Zero-point isotope shift between ³²S¹⁹F and ³⁴S¹⁹F

The ²Π state of ³²S¹⁹F, not rotating and with electron spin ignored, is modelled in cm⁻¹ on the whole line by

H = −5.10661 d²/dx² + V, V = 34560y² − 100y³ + 2200y⁴ − 700y⁵, y = 1 − e⁻ˣ < 1.

Here x = 1.9(r − 1.604) for a bond length r in Å, and the reduced mass 11.9171 u gives the kinetic coefficient K = 5.10661. V was fitted to CCSD(T)/def2-TZVPP energies from 1.41 to 1.95 Å (rms error 4 cm⁻¹ about its unrounded minimum) and made to keep a single well outside that range; the rounded numbers define H.

For ³⁴S¹⁹F (reduced mass 12.1839 u) V is the same and K = 4.99479. With E(K) the lowest eigenvalue, bound Δ = E(5.10661) − E(4.99479), and the rms spread of r in ³²S¹⁹F. All claims are about this model, not about experiment.

Bounds, including derived ones and any figure marked "at least", are rounded outwards (lower ones down, upper ones up). Percentages of Δ come from the printed bounds, and ⟨V⟩ is the printed upper bound less the kinetic energy.

Sturm's theorem gives V ≥ 34580(y − 8×10⁻⁶)² − 0.06, a Morse curve, so at each K used below

E(K) ≥ 0.999992√(34580K) − K/4 − 0.06.

This is 418.882 for ³²S¹⁹F and 414.283 for ³⁴S¹⁹F. The state exp(−px − be⁻ˣ) has kinetic energy Kp/2. For ³²S¹⁹F, p = 81.9 and b = 82.4 give 209.115680 and ⟨V⟩ ≈ 209.947862, so E ≤ 419.063542, with energy variance 0.3622. For ³⁴S¹⁹F, p = 82.8 and b = 83.3 give 206.784306 and ⟨V⟩ ≈ 207.676965, so E ≤ 414.461271, with energy variance 0.3061. From V ≥ 34600y² − 1, the next levels are at least 1248.5 and 1234.9. Temple's inequality subtracts 0.3622/829.44 and 0.3061/820.44, leaving the lower bounds 419.063104 and 414.460897.

Subtracting gives 4.42 ≤ Δ ≤ 4.79 with the Morse bound. But H is linear in K, so E(K) is concave, and the slope Δ/0.11182 lies between those of chords reaching a distance h further out on either side, to fictitious masses. Errors in E are then multiplied by 0.11182/h, while curvature costs more as h grows. With h = 0.2, the Morse formula gives E(5.30661) ≥ 426.981 and E(4.79479) ≥ 405.928, so

(426.981 − 419.063542)/0.2 ≤ Δ/0.11182 ≤ (414.461271 − 405.928)/0.2, or 4.42 ≤ Δ ≤ 4.78.

The table repeats this with three grades of bound on E, each also calculated at the fictitious masses. The last multiplies the trial state by a sextic in y (5 ms per mass), which gives [419.0633606, 419.0633607] and [414.4611258, 414.4611259] for the two real ones.

Δ from | Morse | Temple | Temple, 7 functions
subtraction | [4.42, 4.79] | [4.60183, 4.60265] | [4.6022347, 4.6022349]
h = 2 | [4.1, 5.3] | [4.1, 5.3] | [4.1, 5.3]
h = 0.7 | [4.39, 4.83] | [4.42, 4.81] | [4.42, 4.81]
h = 0.2 | [4.42, 4.78] | [4.53, 4.68] | [4.53, 4.68]
h = 0.05 | [4.15, 5.04] | [4.564, 4.641] | [4.565, 4.640]
h = 0.01 | [2.5, 6.7] | [4.569, 4.635] | [4.574, 4.631]

With the Morse bound, chords at h = 0.2 narrow the width from 8.0% of Δ to 7.8%. With Temple's, subtraction (0.018% of Δ) beats the best chords (1.4%, at h = 0.01). With 7 functions, subtraction (4.3×10⁻⁶% of Δ) beats the best chords (1.2%, at h = 0.01). The table's best ends give 4.6022347 ≤ Δ ≤ 4.6022349 cm⁻¹. The harmonic rule √34560·(√5.10661 − √4.99479) = 4.62495 is too high by at least 0.022; less the Morse term 0.11182/4 it is 4.59700, too low by at least 0.0052.

The slope dE/dK is ⟨−d²/dx²⟩. Chords to K = 5.10661 ± 0.005, with 11 functions, put it between 40.9197 and 40.94, so Heisenberg's inequality gives Var x ≥ 1/(4·40.94). In the other direction, the sum rule Σₙ(Eₙ − E₀)|x₀ₙ|² = 5.10661 gives Var x ≤ 5.10661/(E₁ − E₀). From V ≥ 34700y² − 4, E₂ ≥ 2068, and Lehmann's method with 10 functions proves E₁ − E₀ ≥ 830.9. Dividing by the scale 1.9 Å⁻¹, the rms spread of r in ³²S¹⁹F lies in [4.112, 4.127] pm. A grid solution has 4.120 pm, with 0.62% of the sum rule beyond n = 1 (both uncertified). The harmonic value 4.10319 pm is too low by at least 0.0088 pm.

Gaps and ratios use the printed bounds unless stated. Intermediate decimals and uncertified values are each rounded from full precision.